Delsarte–Yudin bounds for 80 particles on the sphere S⁹ with the inverse-cube repulsion 1/r³

N = 80 classical particles lie on the unit sphere in ℝ¹⁰, and r is the chord between two. The energy E sums 1/r³ over all 3160 pairs, and E₀ is its minimum.

Bounds are rounded outwards (lower ones down, upper ones up). Gaps come from the printed bounds, and shares of the gap are rounded so that they add up.

With t = x·y = 1 − r²/2, a pair has f(t) = 1/(2 − 2t)^(3/2). The zonal polynomials of S⁹ are P₁ = t, P₂ = (10t² − 1)/9, P₃ = (4t³ − t)/3, P₄ = (56t⁴ − 24t² + 1)/33, P₅ = (224t⁵ − 140t³ + 15t)/99, … By the addition theorem, each structure factor S_k = 1 + (1/40) Σ_pairs P_k(t) is a sum of squares. For h = Σ c_k P_k,
E = 3200 c₀ − 40 h(1) + Σ_pairs (f − h) + 40 Σ_(k≥1) c_k S_k,
so E₀ ≥ 3200 c₀ − 40 h(1) if h ≤ f and c₁, c₂, … ≥ 0.

Where should h touch f? The uniform moments are ⟨t^j⟩ = 0, 1/10, 0, 1/40, 0, … If S₁ to S_m vanished, a particle's 79 partners would have Σ t^j = 80⟨t^j⟩ − 1 = −1, 7, −1, 1, −1, … up to j = m. Rule m, the Gauss or Radau quadrature for these sums, puts w partners at each root t of a polynomial. As f's derivatives are nonnegative, its Hermite interpolant there is an h ≤ f. Each has c_k ≥ 0, and proves E₀ ≥ 40 Σ w f. The last column is the rule's own 1 + Σ w P_(m+1)(t), which no real configuration can make negative. All entries are calculated from the unrounded t and w.
m | polynomial | t (w) | f(t) | lower bound | S_(m+1)
1 | 79t + 1 | −0.013 (79) | 0.3469 | 1096 | −7.8
2 | (t + 1)(13t − 1) | −1 (6.57), 1/13 (72.43) | 0.1250, 0.3987 | 1187.8 | −7.4
3 | 23t² + 3t − 2 | −0.367 (32.63), 0.237 (46.37) | 0.2212, 0.5303 | 1272.23 | −0.44
4 | (t + 1)(12t² + t − 1) | −1 (0.4), −1/3 (34.71), 1/4 (43.89) | 0.1250, 0.2296, 0.5443 | 1276.40 | 1.1
At m = 5, 4t³ + 12t² + t − 1 has a root outside (−1, 1). Rule 4 has S₆ = 2.3, S₇ = 0.28, S₈ = 0.96, S₉ = 0.75, S₁₀ = 1.6, and nothing negative up to k = 18, so by duality those degrees add nothing.

For an explicit h of degree 4, round the nodes to −1, −0.35, −0.35, 0.25, 0.25 (doubled where h is tangent). Calculated unrounded and shown to 5 decimals, f's divided differences are
order 0: 0.125, 0.2254, 0.2254, 0.54433, 0.54433
order 1: 0.15446, 0.25044, 0.53155, 1.08866
order 2: 0.14767, 0.46851, 0.92852
order 3: 0.25668, 0.76668
order 4: 0.408
h = 0.125 + 0.15446(t + 1) + 0.14767(t + 1)(t + 0.35) + 0.25668(t + 1)(t + 0.35)² + 0.408(t + 1)(t + 0.35)²(t − 0.25)
= 0.35009 + 0.53101t + 0.7462t² + 0.84828t³ + 0.408t⁴
= 0.43491 + 0.74308 P₁ + 0.82895 P₂ + 0.63621 P₃ + 0.24043 P₄.
Here f − h = (t + 1)(t + 0.35)²(t − 0.25)² f⁽⁵⁾(ξ)/120 ≥ 0, h(1) = 2.88358 and E₀ ≥ 1276.3.

The best of 1000 numerical descents has, numerically, 4 kinds of site (36 + 24 + 16 + 4), with t from −0.682 to 0.371. Its verified energy gives 1276.40 ≤ E₀ ≤ 1280.35. Random positions average 1463.4, so the correlation energy (the amount that the upper bound saves) is 183.1. Relative to the correlation energy, the gap is 101% at degree 1, 51% at 2, 4.4% at 3 and 2.2% at 4.

Of the remaining gap of 3.95, Σ (f − h) supplies 81.5% (all shares are uncertified, and from unrounded values). Here the trial's pairs are assigned to the relaxed optimum's nearest shell in t:
r | partners, relaxed | partners, trial | share of gap
1.225 | 43.9 | 42.55 | 37.7%
1.633 | 34.7 | 36.35 | 42.9%
2.000 | 0.40 | 0.1 | 0.9%
The S_k supply 18.5%. Forbidding P_k at degree 4 adds the last column to the relative gap. A 0 means zero within the solvers' tolerance.
k | c_k | relaxed S_k | trial S_k | share of gap | loss
1 | 0.744 | 0 | 0 | 0% | 357%
2 | 0.831 | 0 | 0.00046 | 0.4% | 98%
3 | 0.643 | 0 | 0.0016 | 1.0% | 48%
4 | 0.247 | 0 | 0.068 | 17.1% | 2.3%

No slack term can exceed the gap, so a ground state has every r ≥ 0.54 (by interval bounds on the last f − h; the trial's least is 1.122) and S₁ ≤ 3.95/(40c₁) ≤ 0.14, or |Σx| ≤ 3.4.